Bounds from concavity in the Hubbard model on a chain with triangles and four sites per cell at n = 7/8

Spin-½ electrons move on an infinite one-dimensional lattice with sites A, B, C and D in each cell. Each cell's bonds, with the far end's cell offset in brackets, are of three types:
  α: A–B, A–D
  β: B–D
  γ: C–D, B–C(1)
Coordination numbers are 2 for A and C, and 3 for B and D.

  H = −Σ_bonds t T_ij + Σ_sites U d_i,

with T_ij = Σ_σ (c†_iσ c_jσ + h.c.), n_i = n_i↑ + n_i↓ and d_i = n_i↑ n_i↓. Here t = 1 and U = 4. There are n = 7/8 electrons per site, or 7/2 per cell, and e is the ground-state energy per site. What do energy bounds at other values of U prove about w = ⟨∂H/∂U⟩ per site, in any ground state at U = 4?

Bounds on e and w are rounded outwards (lower ones down, upper ones up). Gaps come from the printed numbers.

Here w = 0.25⟨d_i on A⟩ + 0.5⟨d_i on B and D⟩ + 0.25⟨d_i on C⟩, averaged over equivalent terms. The ground state at U = 4 is a trial state at any other U, so e(U) ≤ e(4) + (U − 4)w. A lower bound at a larger U therefore limits w from below, and one at a smaller U from above.

Lower bounds come from Anderson's argument. In a symmetry-averaged state equivalent terms have equal means, so one cell of H − μ Σ n_i has the same mean as any cluster operator h with the same total coefficient for each type of term. That mean is at least the lowest level of h over all particle numbers. The equivalent sites are B ~ D. The coefficients are optimized on the sites A0 B0 C0 D0, and then on A0 B0 D0 A1 B1 C1 D1, there with T_ij and S_i·S_j allowed on further pairs (S_i the spin at i), in 1 s a point. Sites are named by position, so B1 is site B of cell 1. Upper bounds are from matrix-product states of bond dimension up to 56. The gap between the two is given relative to the energy that the upper bound gains over uncorrelated sites, filled at random so as to minimize just the on-site terms. These have energy 0.

At U = 4, with sites numbered from 1 as listed, the coefficients on four sites, at μ = 1.17, round to
  h = −0.45 T_12 − 1.55 T_14 − T_24 − 2 T_34 + 4 d_1 + 0.89 d_2 + 7.11 d_4 + 4 d_3 − 1.17 n_1 − 0.6 n_2 − 1.74 n_4 − 1.17 n_3.
With 0, 1, 2, … electrons the lowest levels are about 0.00, −4.24, −7.10, −7.829, −7.832, −7.35, −5.00, −0.37, 6.64. The proved minimum gives e ≥ [−7.8319 + 1.17 × 3.5]/4 ≥ −0.935. A separate certificate, not shown, has less rounded coefficients, and its own minimum over all particle numbers gives −0.934.

At U = 8, the coefficients on four sites, at μ = 1.72, round to
  h = −0.55 T_12 − 1.45 T_14 − T_24 − 2 T_34 + 8 d_1 + 2.88 d_2 + 13.12 d_4 + 8 d_3 − 1.72 n_1 − 0.98 n_2 − 2.46 n_4 − 1.72 n_3.
The levels are about 0.00, −4.84, −7.80, −8.829, −8.833, −6.83, −1.13, 6.41, 18.24. The proved minimum gives e ≥ [−8.8332 + 1.72 × 3.5]/4 ≥ −0.704. A separate certificate with less rounded coefficients gives −0.703.

The table's other lower bounds, including all those on 7 sites, come from separate certificates that are not shown. Unless stated otherwise, what follows uses the better lower bound in each row.
U | lower bound, 4 sites | lower bound, 7 sites | upper bound | gap
0 | −1.489 | −1.437 | – | –
1 | −1.307 | −1.253 | – | –
2 | −1.155 | −1.100 | −1.059 | 3.9%
3 | −1.031 | −0.976 | – | –
4 | −0.934 | −0.877 | −0.839 | 4.5%
6 | −0.796 | −0.740 | – | –
8 | −0.703 | −0.654 | −0.620 | 5.5%
12 | −0.592 | −0.553 | – | –
16 | −0.529 | −0.498 | – | –

The chords from U = 4 are:
  to 0: w ≤ (−0.839 + 1.437)/4 ≤ 0.150
  to 1: w ≤ (−0.839 + 1.253)/3 ≤ 0.138
  to 2: w ≤ (−0.839 + 1.100)/2 ≤ 0.131
  to 3: w ≤ (−0.839 + 0.976) ≤ 0.137
  to 6: w ≥ (−0.740 + 0.839)/2 ≥ 0.049
  to 8: w ≥ (−0.654 + 0.839)/4 ≥ 0.046
  to 12: w ≥ (−0.553 + 0.839)/8 ≥ 0.035
  to 16: w ≥ (−0.498 + 0.839)/12 ≥ 0.028
So 0.049 ≤ w ≤ 0.131, from U = 6 and 2. The trial state has 0.085 (uncertified). With four sites the range is 0.034 to 0.156. The short chord to 3 is not the best, and over so small a step the gap 0.038 amounts to 0.038 in w.

At U = 2 the best chords go to 4 and 0: w ≥ (−0.877 + 1.059)/2 ≥ 0.091 and w ≤ (−1.059 + 1.437)/2 ≤ 0.189, against 0.137 in the trial state.
At U = 8 the best chords go to 12 and 6: w ≥ (−0.553 + 0.620)/4 ≥ 0.016 and w ≤ (−0.620 + 0.740)/2 ≤ 0.060, against 0.034 in the trial state.
Thus w falls by at least 0.031 from U = 2 to 8. Concavity also fills in the table: e(5) is at least the average of −0.877 and −0.740, so at least −0.809, and at most −0.839 + 1 × (0.131) ≤ −0.708.